Weighted clusters for the spin-1/2 ring-exchange model on the J₁–J₂ body-centred cubic lattice, J = (1, 0.5), K = 0.5

Spins 1/2 sit on the infinite J₁–J₂ body-centred cubic lattice. Its 3D cell has one site (A), and A(1,0,0) is A shifted by (1,0,0) cells. Each cell's seven bonds form two symmetry classes:
class 1, J₁ = 1: A–A(1,0,0), A–A(0,1,0), A–A(0,0,1), A–A(1,1,1) (first neighbours, making a connected net)
class 2, J₂ = 0.5: A–A(1,1,0), A–A(1,0,1), A–A(0,1,1) (second neighbours, making separate nets)
H = Σ J Sᵢ·Sⱼ + K Σ R counts each bond once, with K = 0.5 and ħ = 1. Each cell has a term R on the rings A–A(0,0,1)–A(0,1,1)–A(0,1,0), A–A(0,0,1)–A(1,0,1)–A(1,0,0), A–A(0,0,1)–A(1,1,2)–A(1,1,1), A–A(0,1,0)–A(1,1,0)–A(1,0,0), A–A(0,1,0)–A(1,2,1)–A(1,1,1) and A–A(1,0,0)–A(2,1,1)–A(1,1,1). It is the cyclic permutation of the four spins plus its inverse. Bound the ground-state energy per site, e.

Bounds are rounded outwards (lower ones down, upper ones up), and a tiny safety margin can shift even round values. Gaps and percentages come from the printed numbers.

Let c₁, c₂ be the means of ⟨S·S⟩ over each class and r that of ⟨R⟩ over the rings. Then e = 4c₁ + 1.5 c₂ + 3r. One bond has S·S = −3/4, 1/4 at total spin 0, 1, with levels −0.75, 0.25 in class 1; −0.375, 0.125 in class 2. R lies between −2 and 2. Term by term, e ≥ −4 × 0.75 − 3 × 0.375 − 6 × 1 = −10.1250.

Any state bounds e from above. These repeat a unit along the given cell vectors, perhaps with commuting or disjoint gates on top, so that interval arithmetic can evaluate them on the infinite lattice.
optimized unit | repeated by | e ≤
four unentangled spins | (1,2,1) (1,1,−1) (1,0,1) | −0.6302
one 16-site cluster | (2,2,0) (2,0,2) (0,2,2) | −1.2116
one 16-site cluster joined by four 4-site gates | (2,2,0) (2,0,2) (0,2,2) | −1.2168

For Anderson's cluster bound, spread one cell's total couplings, 4 for c₁, 1.5 for c₂ and 3 for r, over the matching terms in a cluster, to make an operator W. Averaged over its symmetry copies, ⟨W⟩ = e in the ground state, so e ≥ λ for its lowest eigenvalue λ. The weights can be tuned, and other terms added with weights that cancel over equivalent places, since neither changes that average. These are six of 46 clusters tried with tuned weights, each the best trade-off of bound and simplicity in its size range, except V, picked as a weaker contrast:
I, a triangle with two of its 25 neighbours: A, A(1,0,0), A(0,0,−1), A(1,1,0), A(0,−1,−1)
II, a triangle with five of its 25 neighbours: A, A(1,0,0), A(0,0,−1), A(1,0,−1), A(1,1,0), A(0,−1,−1), A(0,−1,0), A(1,1,1)
III, A with ten of its 14 neighbours: A, A(−1,0,0), A(0,1,0), A(0,0,1), A(−1,−1,−1), A(−1,−1,0), A(−1,0,−1), A(0,1,1), A(0,−1,0), A(0,0,−1), A(1,1,1)
IV, a triangle with ten of its 25 neighbours: A, A(1,0,0), A(0,0,−1), A(1,1,0), A(0,−1,−1), A(1,0,1), A(−1,0,−1), A(−1,0,0), A(0,0,1), A(0,1,0), A(0,−1,0), A(1,1,1), A(−1,−1,−1)
V, a class-2 square with nine of its 34 neighbours: A, A(1,1,0), A(1,0,−1), A(0,−1,−1), A(0,0,−1), A(0,1,0), A(1,1,−1), A(−1,−1,−1), A(0,−1,−2), A(−1,0,−1), A(0,1,−1), A(0,0,−2), A(−1,−1,−2)
VI, a triangle with 13 of its 25 neighbours: A, A(1,0,0), A(0,0,−1), A(1,0,−1), A(1,1,0), A(0,−1,−1), A(1,0,1), A(−1,0,−1), A(−1,0,0), A(0,0,1), A(0,1,0), A(0,−1,0), A(1,1,1), A(−1,−1,−1), A(−1,−1,0), A(0,1,1)

The table has certified lower bounds on e, with the number of free weights in brackets. The gap is from a row's best bound to the best trial state's energy, relative to 1.9668, that state's depth below the infinite-temperature energy 0.75.
cluster | sites | bonds by class | equal weights | tuned weights | added pair terms | added four-site terms | gap | seconds
I | 5 | 6+3 | −7.1262 | −6.8251 (2) | none free | none free | 285% | <0.1
II | 8 | 12+7 | −5.2451 | −5.0518 (12) | −5.0149 (16) | −4.6065 (87) | 172% | 0.4
III | 11 | 19+12 | −4.2914 | −3.8440 (9) | −3.7611 (13) | −3.1719 (121) | 99% | 11
IV | 13 | 24+16 | −3.8361 | −3.4392 (17) | −3.3772 (27) | not run | 110% | 3
V | 13 | 24+16 | −3.9848 | −3.5446 (4) | −3.4650 (6) | −2.9800 (67) | 90% | 8
VI | 16 | 34+20 | −3.3680 | −2.9691 (27) | −2.9441 (46) | not run | 88% | 47
On VI, tuned weights close 19% of the gap from −3.3680 and added pair terms 1.2%.

Number the sites of V from 1 to 13. Each row's terms share its weight evenly.
for | terms | equal weight | mean in a ground state of that W | tuned weight
c₁ | 1–5, 2–5, 3–5, 4–5, 5–10, 5–11, 5–12, 5–13 | 4/3 | −0.070 | 5.47
c₁ | 1–6, 1–8, 2–6, 2–7, 3–7, 3–9, 4–8, 4–9, 6–10, 6–11, 7–11, 7–12, 8–10, 8–13, 9–12, 9–13 | 8/3 | −0.179 | −1.47
c₂ | 1–2, 1–4, 2–3, 3–4, 10–11, 10–13, 11–12, 12–13 | 0.75 | −0.153 | 0.34
c₂ | 1–10, 2–11, 3–12, 4–13 | 0.375 | −0.001 | −0.26
c₂ | 5–6, 5–7, 5–8, 5–9 | 0.375 | −0.097 | 1.42
r | 5–1–6–11, 5–11–7–3, 8–10–5–4, 9–4–5–12, 10–5–2–6, 12–5–2–7, 13–8–1–5, 13–9–3–5 | 2 | −1.040 | 2.53
r | 8–10–6–1, 9–12–7–3, 11–6–2–7, 13–8–4–9 | 1 | −1.183 | 0.47
Equal weights let c₁ be −0.179 on 1–6 but −0.070 on the equivalent 1–5. Tuning gives these two terms the weights −0.092 and 0.68, and both means become −0.115 in a mixture of the tuned W's lowest states. For total Sᶻ = 1/2, 3/2, 5/2, 7/2, 9/2, W's lowest levels are −3.5450, −3.5444, −3.2746, −2.9797, −2.5832, and no other sector goes below the least of them. With these rounded weights, interval Cholesky factorization proves W ≥ −3.5451, so e ≥ −3.5451. The table's −3.5446 comes from a separate certificate, with the weights tuned to seven decimals.

That optimum still tells apart operators that the lattice makes equivalent. Added terms equalize the set below.
added terms | mean beforehand | weight
S·S on 1–3, 2–4, 10–12, 11–13 | 0.053 | 0.61
S·S on 1–11, 1–13, 2–10, 2–12, 3–11, 3–13, 4–10, 4–12 | −0.066 | −1.13
S·S on 6–7, 6–8, 7–9, 8–9 | 0.055 | 0.52
The seven earlier weights are now 4.59, −0.59, 0.36, −0.87, 2.01, 2.74, 0.26. With this rounding, W ≥ −3.4653, so e ≥ −3.4653, a gain of 0.0798. The table's −3.4650 comes from a separate certificate, with the weights tuned to seven decimals.

The best lower bound is the table's entry for VI with added pair terms, whose certificate isn't printed. So −2.9441 ≤ e ≤ −1.2168, which is 0.5866 to 2.3139 below the unentangled state's −0.6302.
uncertified mean | optimum of cluster VI | best trial state | difference × coefficient in e
c₁ | −0.1068 | −0.1145 | −0.0308
c₂ | −0.0578 | 0.0246 | 0.1236
r | −0.8100 | −0.2653 | 1.6341
The last column adds up to 1.7269, which differs from cluster VI's gap of 1.7273 owing to rounding.

Retuning cluster IV, without added terms, at other values of K gives these bounds, beside its uncertified means:
K | e ≥ | c₁ | c₂ | r
−0.1 | −1.1460 | −0.21 | 0.04 | 0.60
0.1 | −1.1859 | −0.13 | −0.10 | −0.85
0.3 | −2.2906 | −0.12 | −0.08 | −0.95
0.7 | −4.5951 | −0.11 | −0.07 | −0.96
0.9 | −5.7537 | −0.11 | −0.06 | −0.97
1.3 | −8.0740 | −0.11 | −0.06 | −0.97
Used as a trial state at another K, the original ground state has energy e + (6r)(K − 0.5), which can't be below that row's bound. Since e ≤ −1.2168, K = 1.3 gives r ≥ (−8.0740 + 1.2168)/4.8 ≥ −1.429 and K = −0.1 gives r ≤ (−1.1460 + 1.2168)/(−3.6) ≤ −0.019.